BeC₃²¹⁺ as a rhombus: a two-sided bound from Temple's inequality, with the next level bounded by Sturmians

An electron moves around these fixed nuclei, with positions (x, y, z) in bohr:
  1: charge 4 at (0.528, 0, 0)
  2: charge 6 at (−0.342, 0, 0)
  3: charge 6 at (0.093, 0.25, 0)
  4: charge 6 at (0.093, −0.25, 0)
E is the ground-state energy. In atomic units, without the constant repulsion between the nuclei, H = −∇²/2 + V, where V is the sum over the nuclei of −(charge)/(distance from the nucleus). Write Δ for ∇².
A variational calculation with many Gaussians gives E ≈ −55.03 (computed). It guides the search, but the proof does not rely on it. The task is to bound E from both sides, without a basis set. Proved bounds are rounded outwards at each step, and the window comes from the printed bounds.

Let E₁ be the next level among states that are even in y and z, as the lowest one is. On these states (H − E)(H − E₁) ≥ 0, as no level lies between. For a trial state with mean ⟨H⟩ < E₁ and variance σ² = ⟨H²⟩ − ⟨H⟩², that gives
  ⟨H⟩ − σ²/(E₁ − ⟨H⟩) ≤ E ≤ ⟨H⟩ (Temple's inequality).
E₁ may be replaced by a proved lower bound that is still above ⟨H⟩, but not by a variational estimate, which is too high. So first bound E₁ from below.

Let T = (k² − ∇²)/2. By the Birman–Schwinger principle, H has as many levels below −k²/2 as −kT⁻¹V has eigenvalues above k. For one nucleus of charge Z, that operator's eigenvalues are Z/n, and its eigenfunctions are the Sturmians of shell n, which are hydrogen-like orbitals that all have the exponent k. Keep the shells n ≤ N on each nucleus, and raise its other eigenvalues to Z/(N + 1). In the inner product ⟨f|T|g⟩, that gives
  −kT⁻¹V ≤ C + F,
where the number C is the sum of Z/(N + 1) over the nuclei, and F is the sum of Z(1/n − 1/(N + 1)) times the projection on each shell that is kept. F has finite rank, so its eigenvalues are those of a small matrix of the Sturmians' overlaps. These are polynomials times exponentials, such as (1 + kR) exp(−kR) for two 1s Sturmians a distance R apart. If C plus F's second largest eigenvalue on these states is at most k, then E₁ ≥ −k²/2. Each step tries one more shell on each group of nuclei, up to N = 3, and keeps the best if it gains enough. Here are the smallest such k, rounded up, as shells are added, where N is listed for the groups of nuclei {1}, {2} and {3, 4}:
  N | size of the matrix | C | k | F's two largest eigenvalues | −k²/2, rounded down
  1, 1, 1 | 3 | 11.000 | 14 | 3.044, 2.979 | −98.0
  2, 1, 1 | 5 | 10.333 | 13.4 | 3.062, 2.975 | −89.8
  1, 2, 1 | 5 | 10.000 | 13.1 | 4.003, 3.040 | −85.9
  1, 1, 2 | 6 | 9.000 | 12.1 | 4.088, 3.016 | −73.3 (kept)
  2, 1, 2 | 8 | 8.333 | 11.4 | 4.150, 3.024 | −65.0
  1, 2, 2 | 8 | 8.000 | 12 | 4.181, 3.946 | −72.0
  1, 1, 3 | 12 | 8.000 | 11.2 | 4.741, 3.195 | −62.8 (kept)
  2, 1, 3 | 14 | 7.333 | 10.6 | 4.880, 3.253 | −56.2 (kept)
  1, 2, 3 | 14 | 7.000 | 11.2 | 4.841, 4.113 | −62.8
  3, 1, 3 | 18 | 7.000 | 10.4 | 5.042, 3.322 | −54.1 (kept)
  2, 2, 3 | 16 | 6.333 | 10.5 | 5.047, 4.149 | −55.2
  3, 2, 3 | 20 | 6.000 | 10.2 | 5.259, 4.181 | −52.1 (kept)
  3, 3, 3 | 24 | 5.500 | 10.1 | 5.573, 4.593 | −51.1 (kept)
At k = 10.1, the condition was verified in interval arithmetic, which proves E₁ ≥ −51.1.

Terms that are alike share a coefficient, and are written as sums:
  Σ is over all the nuclei
  Σ_B is over nucleus 2
  Σ_C is over nuclei 3 and 4
  Σ_K is over the pairs (1, 3) and (1, 4), 0.50 apart
  Σ_L is over the pairs (2, 3) and (2, 4), 0.50 apart
  Σ_M is over the pair (3, 4), 0.50 apart
  Σ_T is over the triple (1, 3, 4)
  Σ_U is over the triple (2, 3, 4)
Inside a sum, a, b and d are the electron's distances from the first, second and third nucleus. So |∇a| = 1 and Δa = 2/a, and c = ∇a·∇b is the cosine of the angle between the directions to the two nuclei. Also r² = x² + y² + z².

Now take ψ = P, with P a combination of Slater-like functions, so that Hψ = VP − ΔP/2. The variance is the mean square of Hψ/ψ − ⟨H⟩, the deviation of the local energy. The tables of regions show where that is large, but do not steer the search. Each round scans a fixed list of functions, with exponents and constants sized from the variational calculation, skipping any that are nearly combinations of those in use. Of the candidates that do not raise ⟨H⟩ too far, it keeps the one that gives the least σ². The others shown are sampled afterwards, favouring a low σ² or ⟨H⟩ but leaving out near-ties with the one kept. These rounds are only computed, and the last state is then treated rigorously.

Using the computed E, draw an exponent at random near 0.9√(−2E), and round it. Start with equal orbitals on all the nuclei, P = Σ(exp(−10a)).
Then ⟨H⟩ ≈ −43.7 and σ² ≈ 1900. As ⟨H⟩ is above −51.1, this gives no lower bound yet.

Round 1. The variance comes from these regions:
  region | probability | share of σ² | mean deviation there
  within 0.1 of nucleus 1 | 7% | 42% | 70
  within 0.1 of nucleus 2 | 7% | 15% | 34
  within 0.1 of nucleus 3 or 4 | 14% | 28% | 29
  elsewhere | 72% | 15% | −15
Some of the candidates have these Laplacians:
  f = Σ_L((a + b) exp(−5a − 5b)), Δf = Σ_L((2/a + 2/b − 40 − 10a/b − 10b/a + 50a + 50b − 20c + 50ac + 50bc) exp(−5a − 5b)).
  f = z² exp(−15√(0.05 + r²)), Δf = (2 + 225r²z²/(0.05 + r²) + 15r²z²/((0.05 + r²)√(0.05 + r²)) − 105z²/√(0.05 + r²)) exp(−15√(0.05 + r²)).
With the coefficients that minimize σ² for each of the 90 candidates, the results include:
  function | its coefficient | ⟨H⟩ | σ²
  Σ_U((a + b + d) exp(−3.4a − 3.4b − 3.4d)) | 39 | −54.02 | 61.3
  Σ_T(exp(−3.4a − 3.4b − 3.4d)) | 56 | −49.46 | 145
  Σ_L((a + b) exp(−5a − 5b)) | 27 | −53.02 | 70.3
  z² exp(−15√(0.05 + r²)) | 770 | −45.07 | 1600
Keep Σ_U((a + b + d) exp(−3.4a − 3.4b − 3.4d)). Rounded, P = Σ(exp(−10a)) + 40 Σ_U((a + b + d) exp(−3.4a − 3.4b − 3.4d)).
Then ⟨H⟩ ≈ −54.01 and σ² ≈ 61. Temple's correction is about 61/2.9 ≈ 21.

Round 2. The variance comes from these regions:
  region | probability | share of σ² | mean deviation there
  within 0.1 of nucleus 1 | under 0.5% | 43% | 49
  within 0.1 of nucleus 2 | 3% | 6% | −10
  within 0.1 of nucleus 3 or 4 | 6% | 19% | −13
  in between | 90% | 32% | 0.9
  over 0.5 from every nucleus | 1% | under 0.5% | 3.2
Some of the candidates have these Laplacians:
  f = Σ_K(b exp(−10a)), Δf = Σ_K((2/b − 20b/a + 100b − 20c) exp(−10a)).
  f = Σ_K((a − b) exp(−10a)), Δf = Σ_K((2/a − 2/b − 40 + 20b/a + 100a − 100b + 20c) exp(−10a)).
  f = Σ_L(b² exp(−10a)), Δf = Σ_L((6 − 20b²/a + 100b² − 40bc) exp(−10a)).
  f = Σ_K(a exp(−10b)), Δf = Σ_K((2/a − 20a/b + 100a − 20c) exp(−10b)).
  f = Σ_K(exp(−2a − 8b)), Δf = Σ_K((−4/a − 16/b + 68 + 32c) exp(−2a − 8b)).
  f = Σ_C(exp(−10a)/(0.5 + a)), Δf = Σ_C((−20/(a(0.5 + a)) + 100/(0.5 + a) − 2/(a(0.5 + a)²) + 20/(0.5 + a)² + 2/(0.5 + a)³) exp(−10a)).
With the coefficients that minimize σ² for each of the 89 candidates, the results include:
  function | its coefficient | ⟨H⟩ | σ²
  Σ_K(b exp(−10a)) | −0.89 | −54.36 | 18.2
  Σ_K((a − b) exp(−10a)) | 0.75 | −54.47 | 17.1
  Σ_L(b² exp(−10a)) | 1.6 | −53.94 | 54.2
  Σ_K(a exp(−10b)) | 2.9 | −54.24 | 43.2
  Σ_K(exp(−2a − 8b)) | 9.9 | −54.85 | 20.8
  Σ_T(abd exp(−3.4a − 3.4b − 3.4d)) | 85 | −54.06 | 58.1
  Σ_C(exp(−10a)/(0.5 + a)) | 0.51 | −54.19 | 45.8
Keep Σ_K((a − b) exp(−10a)). Rounded, P = Σ(exp(−10a)) + 25 Σ_U((a + b + d) exp(−3.4a − 3.4b − 3.4d)) + 0.8 Σ_K((a − b) exp(−10a)).
Then ⟨H⟩ ≈ −54.5 and σ² ≈ 17. Temple's correction is about 17/3.4 ≈ 5.0.

Round 3. The variance comes from these regions:
  region | probability | share of σ² | mean deviation there
  within 0.1 of nucleus 1 | under 0.5% | 5% | 5
  within 0.1 of nucleus 2 | 3% | 5% | −1
  within 0.1 of nucleus 3 or 4 | 7% | 18% | −5
  in between | 89% | 71% | 0.4
  over 0.5 from every nucleus | 1% | 1% | 3.0
Some of the candidates have these Laplacians:
  f = Σ_B(a³ exp(−10a)), Δf = Σ_B((12a − 80a² + 100a³) exp(−10a)).
  f = Σ_M((a² − b²) exp(−30a) + (b² − a²) exp(−30b)), Δf = Σ_M((−180a + 60b²/a + 900a² − 900b² + 120bc) exp(−30a) + (60a²/b − 180b − 900a² + 120ac + 900b²) exp(−30b)).
  f = Σ_K((b² − a²) exp(−15b)), Δf = Σ_K((30a²/b − 90b − 225a² + 60ac + 225b²) exp(−15b)).
With the coefficients that minimize σ² for each of the 88 candidates, the results include:
  function | its coefficient | ⟨H⟩ | σ²
  Σ_T((a + b + d) exp(−3.4a − 3.4b − 3.4d)) | 5.1 | −54.71 | 13.8
  Σ_B(a³ exp(−10a)) | −14 | −54.49 | 16.4
  Σ_K(exp(−2a − 8b)) | 2.4 | −54.82 | 11.3
  Σ_M((a² − b²) exp(−30a) + (b² − a²) exp(−30b)) | 0.25 | −54.53 | 14.8
  Σ_K((b² − a²) exp(−15b)) | 0.38 | −54.50 | 15.9
Keep Σ_K(exp(−2a − 8b)). Rounded, P = Σ(exp(−10a)) + 32 Σ_U((a + b + d) exp(−3.4a − 3.4b − 3.4d)) + 0.7 Σ_K((a − b) exp(−10a)) + 2 Σ_K(exp(−2a − 8b)).
Then ⟨H⟩ ≈ −54.8 and σ² ≈ 11. Temple's correction is about 11/3.7 ≈ 3.0.

Round 4. The variance comes from these regions:
  region | probability | share of σ² | mean deviation there
  within 0.1 of nucleus 1 | under 0.5% | 1% | 6
  within 0.1 of nucleus 2 | 2% | 8% | −6
  within 0.1 of nucleus 3 or 4 | 8% | 24% | −2
  in between | 89% | 66% | 0.3
  over 0.5 from every nucleus | 1% | 1% | 2.9
Some of the candidates have these Laplacians:
  f = Σ_L(exp(−15a − 15b)), Δf = Σ_L((−30/a − 30/b + 450 + 450c) exp(−15a − 15b)).
  f = Σ_C(exp(−10a)/(0.2 + a)), Δf = Σ_C((−20/(a(0.2 + a)) + 100/(0.2 + a) − 2/(a(0.2 + a)²) + 20/(0.2 + a)² + 2/(0.2 + a)³) exp(−10a)).
  f = Σ_L(exp(−5a − 5b)/(a + b)), Δf = Σ_L((−10/(a(a + b)) − 10/(b(a + b)) + 50(1 + c)/(a + b) − 2/(a(a + b)²) − 2/(b(a + b)²) + 20(1 + c)/(a + b)² + 4(1 + c)/(a + b)³) exp(−5a − 5b)).
  f = Σ_L((b² − a²) exp(−15b)), Δf = Σ_L((30a²/b − 90b − 225a² + 60ac + 225b²) exp(−15b)).
  f = y² exp(−10√(0.2 + r²))/(0.2 + r²), Δf = (2/(0.2 + r²) − 70y²/((0.2 + r²)√(0.2 + r²)) − 14y²/(0.2 + r²)² + 100r²y²/(0.2 + r²)² + 50r²y²/((0.2 + r²)²√(0.2 + r²)) + 8r²y²/(0.2 + r²)³) exp(−10√(0.2 + r²)).
With the coefficients that minimize σ² for each of the 87 candidates, the results include:
  function | its coefficient | ⟨H⟩ | σ²
  Σ_L(exp(−15a − 15b)) | no gain (meaning under about 1%)
  Σ_C(exp(−10a)/(0.2 + a)) | −0.072 | −54.947 | 5.98
  Σ_L(exp(−5a − 5b)/(a + b)) | 0.27 | −54.813 | 11.2
  Σ_L((b² − a²) exp(−15b)) | 1.6 | −54.976 | 4.21
  y² exp(−10√(0.2 + r²))/(0.2 + r²) | 71 | −54.847 | 9.49
  Σ_K(a exp(−10b)) | −0.57 | −54.848 | 10.2
Keep Σ_L((b² − a²) exp(−15b)). Rounded, P = Σ(exp(−10a)) + 25 Σ_U((a + b + d) exp(−3.4a − 3.4b − 3.4d)) + 0.7 Σ_K((a − b) exp(−10a)) + 3.5 Σ_K(exp(−2a − 8b)) + 1.6 Σ_L((b² − a²) exp(−15b)).
Then ⟨H⟩ ≈ −55.0 and σ² ≈ 4.2. Temple's correction is about 4.2/3.9 ≈ 1.1.

Round 5. The variance comes from these regions:
  region | probability | share of σ² | mean deviation there
  within 0.1 of nucleus 1 | under 0.5% | 5% | 6
  within 0.1 of nucleus 2 | 2% | 13% | −3
  within 0.1 of nucleus 3 or 4 | 9% | 13% | 0.3
  in between | 88% | 68% | within ±0.05
  over 0.5 from every nucleus | 1% | 1% | 2.0
Some of the candidates have these Laplacians:
  f = Σ_L((a² − b²) exp(−30a)), Δf = Σ_L((−180a + 60b²/a + 900a² − 900b² + 120bc) exp(−30a)).
  f = Σ_M(ab exp(−7.5a − 7.5b)), Δf = Σ_M((2a/b + 2b/a − 15a(2 + c) − 15b(2 + c) + 2c + 112.5ab(1 + c)) exp(−7.5a − 7.5b)).
  f = Σ_K(exp(−5a − 10b)), Δf = Σ_K((−10/a − 20/b + 125 + 100c) exp(−5a − 10b)).
  f = Σ_B(exp(−10a)), Δf = Σ_B((100 − 20/a) exp(−10a)).
  f = Σ_L((a + b)² exp(−5a − 5b)), Δf = Σ_L((4(a + b)/a − 10(a + b)²/a + 4(a + b)/b − 10(a + b)²/b + 4(1 + c) − 40(1 + c)(a + b) + 50(1 + c)(a + b)²) exp(−5a − 5b)).
With the coefficients that minimize σ² for each of the 86 candidates, the results include:
  function | its coefficient | ⟨H⟩ | σ²
  Σ_L((a² − b²) exp(−30a)) | 0.13 | −54.976 | 3.56
  Σ_M(ab exp(−7.5a − 7.5b)) | 80 | −54.991 | 3.65
  Σ_K(exp(−5a − 10b)) | −5.0 | −54.987 | 3.03
  Σ_B(exp(−10a)) | no gain
  Σ_L((a + b)² exp(−5a − 5b)) | −1.2 | −54.979 | 4.10
Keep Σ_K(exp(−5a − 10b)). Rounded, P = Σ(exp(−10a)) + 25 Σ_U((a + b + d) exp(−3.4a − 3.4b − 3.4d)) + 0.7 Σ_K((a − b) exp(−10a)) + 5 Σ_K(exp(−2a − 8b)) + 1.4 Σ_L((b² − a²) exp(−15b)) − 5 Σ_K(exp(−5a − 10b)).
Then ⟨H⟩ ≈ −54.98 and σ² ≈ 3.1. Temple's correction is about 3.1/3.9 ≈ 0.79.

Round 6. The variance comes from these regions:
  region | probability | share of σ² | mean deviation there
  within 0.1 of nucleus 1 | under 0.5% | 4% | 2
  within 0.1 of nucleus 2 | 2% | 16% | −3
  within 0.1 of nucleus 3 or 4 | 9% | 7% | 0.5
  in between | 88% | 71% | within ±0.05
  over 0.5 from every nucleus | 1% | 2% | 1.8
Some of the candidates have these Laplacians:
  f = Σ_B(a exp(−15a)), Δf = Σ_B((2/a − 60 + 225a) exp(−15a)).
  f = Σ_L(a exp(−10b)), Δf = Σ_L((2/a − 20a/b + 100a − 20c) exp(−10b)).
  f = Σ_M(ab exp(−5a − 5b)), Δf = Σ_M((2a/b + 2b/a − 10a(2 + c) − 10b(2 + c) + 2c + 50ab(1 + c)) exp(−5a − 5b)).
With the coefficients that minimize σ² for each of the 85 candidates, the results include:
  function | its coefficient | ⟨H⟩ | σ²
  y² exp(−10√(0.2 + r²))/(0.2 + r²) | no gain
  Σ_B(a exp(−15a)) | 1.3 | −54.993 | 2.47
  Σ_L(a exp(−10b)) | −1.8 | −54.996 | 2.60
  Σ_M(ab exp(−5a − 5b)) | no gain
  Σ_T(exp(−3.4a − 3.4b − 3.4d)) | 3.9 | −54.996 | 2.11
  z² exp(−15√(0.05 + r²)) | −94 | −54.993 | 2.55
  Σ_M(ab exp(−7.5a − 7.5b)) | 74 | −54.996 | 2.61
Keep Σ_T(exp(−3.4a − 3.4b − 3.4d)). Rounded, P = Σ(exp(−10a)) + 25 Σ_U((a + b + d) exp(−3.4a − 3.4b − 3.4d)) + 0.66 Σ_K((a − b) exp(−10a)) + 5.7 Σ_K(exp(−2a − 8b)) + Σ_L((b² − a²) exp(−15b)) − 7 Σ_K(exp(−5a − 10b)) + 4 Σ_T(exp(−3.4a − 3.4b − 3.4d)).
Then ⟨H⟩ ≈ −54.99 and σ² ≈ 2.2. Temple's correction is about 2.2/3.9 ≈ 0.56.
One more round still finds a gain, but only six rounds were planned, so stop here.

For the last state kept, integration with interval arithmetic on boxes, with separate bounds at the nuclei and far away, gives −55.013 ≤ ⟨H⟩ ≤ −54.976 and σ² ≤ 2.20. Temple's correction is at most 2.20/3.87 ≤ 0.569, which proves −55.582 ≤ E ≤ −54.976, a window of 0.61.